How a potential on P polarizes the rest of HPN⁻

HPN⁻ lies in the yz plane, with z pointing from P to N and H on the +y side. It has P–H = 1.63 Å, P–N = 1.55 Å and ∠HPN = 113°. Ĥ is the Coulomb Hamiltonian of 12 electrons (12 more are frozen) in 9 orbitals: 6a′² 7a′² 8a′² 9a′² 2a″² 10a′² of Hartree–Fock (RHF) in aug-cc-pVDZ, and the 3 virtual combinations closest to the STO-3G space. Its rounded integrals define a finite-basis problem, not the continuum one. Energies are in Eh, with totals counted from E(RHF) = −395.703 Eh. The Fock levels are 6a′ −0.853 (66% on N), 7a′ −0.458 (56% on P), 8a′ −0.272 (51% on N), 9a′ −0.213 (60% on N), 2a″ −0.161 (57% on P), 10a′ −0.092 (50% on N), 3a″ 0.424 (56% on N), 11a′ 0.574 (58% on P) and 12a′ 0.808 (62% on P). Percentages are uncertified weights of orbitals on atoms and, below, of vectors in excitations i → a of the RHF determinant (only the largest are listed).

ψ is the lowest of 1316 ¹A′ states (in Cs), with energy E₀. Let O_b be the number of valence electrons on atom b, in Löwdin-orthogonalized projections of the valence STO-3G functions. Adding −εO_a to Ĥ, where a is P, changes ⟨O_b⟩ by εR_b to first order. Bound R_b, first when b is H. Bounds are rounded outwards. Widths are taken from the printed bounds; other table entries, intermediate steps and diagnostics use unrounded values.

As an exception, the self-response's ratio to the uncoupled one comes from the printed numbers. Its range is rounded outwards.

R_b = 2⟨f|K⁻¹|g⟩, where K = Ĥ − E₀, and f and g are the parts of O_aψ and O_bψ orthogonal to ψ. An untimed diagonalization, then verified, supplies ψ and the gap in K ⪰ Δ for each symmetry in which f has a part:
symmetry | states | lowest state | Δ | f consists of | ‖f‖ | ‖g‖ | ⟨f, g⟩
¹A′ | 1315 | 54% 2a″ → 3a″ | 0.321 | 24% 2a″ → 3a″ and 21% 6a′ → 12a′ | 0.9722 | 0.5891 | −0.2937

For any x and y, with residuals r = f − Kx and s = g − Ky, J = ⟨f, y⟩ + ⟨x, s⟩ is off by ⟨r|K⁻¹|s⟩. As ‖2K⁻¹ − 1/Δ‖ ≤ 1/Δ, R_b lies in 2J + (⟨r, s⟩ ± ‖r‖‖s‖)/Δ (Barnsley–Robinson). With x = y = 0 this is (−0.2937 ± 0.9722×0.5891)/0.321 ≈ [−2.70, 0.87]. Taking x = f/ω, with f's mean excitation energy ω = 0.877, and y likewise, gives −0.9224 + (−0.01071 ± 0.3702×0.1474)/0.321 ≈ [−1.13, −0.78]. Later rows make J stationary in larger spaces: the span of O_cψ over all atoms c, or excitations of the determinant. Widths are relative to the uncertified R_b = −0.973.
x and y | dimension | ms | 2J | centre shift | ± | R_b | relative width | R_a
x = y = 0 | 0 | 4 | 0 | −0.915 | 1.784 | [−2.70, 0.87] | 367% | [0.00, 5.89]
x ∝ f, y ∝ g | 1 | 8 | −0.922 | −0.033 | 0.17 | [−1.13, −0.78] | 36% | [2.15, 3.01]
span of all O_cψ | 2 | 7 | −0.928 | −0.03 | 0.143 | [−1.11, −0.81] | 31% | [2.22, 2.85]
singles | 11 | 22 | −0.772 | −0.451 | 1.036 | [−2.26, −0.18] | 214% | [1.90, 5.28]
up to doubles | 105 | 28 | −0.824 | −0.45 | 0.913 | [−2.19, −0.36] | 188% | [2.00, 5.15]
up to triples | 395 | 18 | −0.965 | −0.028 | 0.111 | [−1.11, −0.88] | 24% | [2.51, 2.85]
up to quadruples | 890 | 51 | −0.968 | −0.026 | 0.05 | [−1.05, −0.94] | 11% | [2.53, 2.73]
up to quintuples | 1215 | 69 | −0.97314 | 0.00046 | 0.00181 | [−0.9745, −0.9708] | 0.38% | [2.5522, 2.5588]

The 2 vectors made from the correlated ψ give an interval 6.1 times narrower than the 105 excitations of the determinant.

For all atoms, beside the uncertified sum over uncoupled RHF orbitals:
b | bonds from P | ⟨f, g⟩ | uncoupled | x ∝ f, y ∝ g | span of all O_cψ | up to quintuples | first of all the trial spaces to fix the sign
P | 0 | 0.9452 | 3.470 | [2.15, 3.01] | [2.22, 2.85] | [2.5522, 2.5588] | x ∝ f, y ∝ g
N | 1 | −0.6514 | −2.628 | [−2.00, −1.24] | [−1.90, −1.26] | [−1.5869, −1.5787] | x ∝ f, y ∝ g
H | 1 | −0.2937 | −0.843 | [−1.13, −0.78] | [−1.11, −0.81] | [−0.9745, −0.9708] | x ∝ f, y ∝ g

The signs provably alternate with the number of bonds. By the best bounds on R_a, the self-response is 0.73 to 0.74 times the uncoupled one.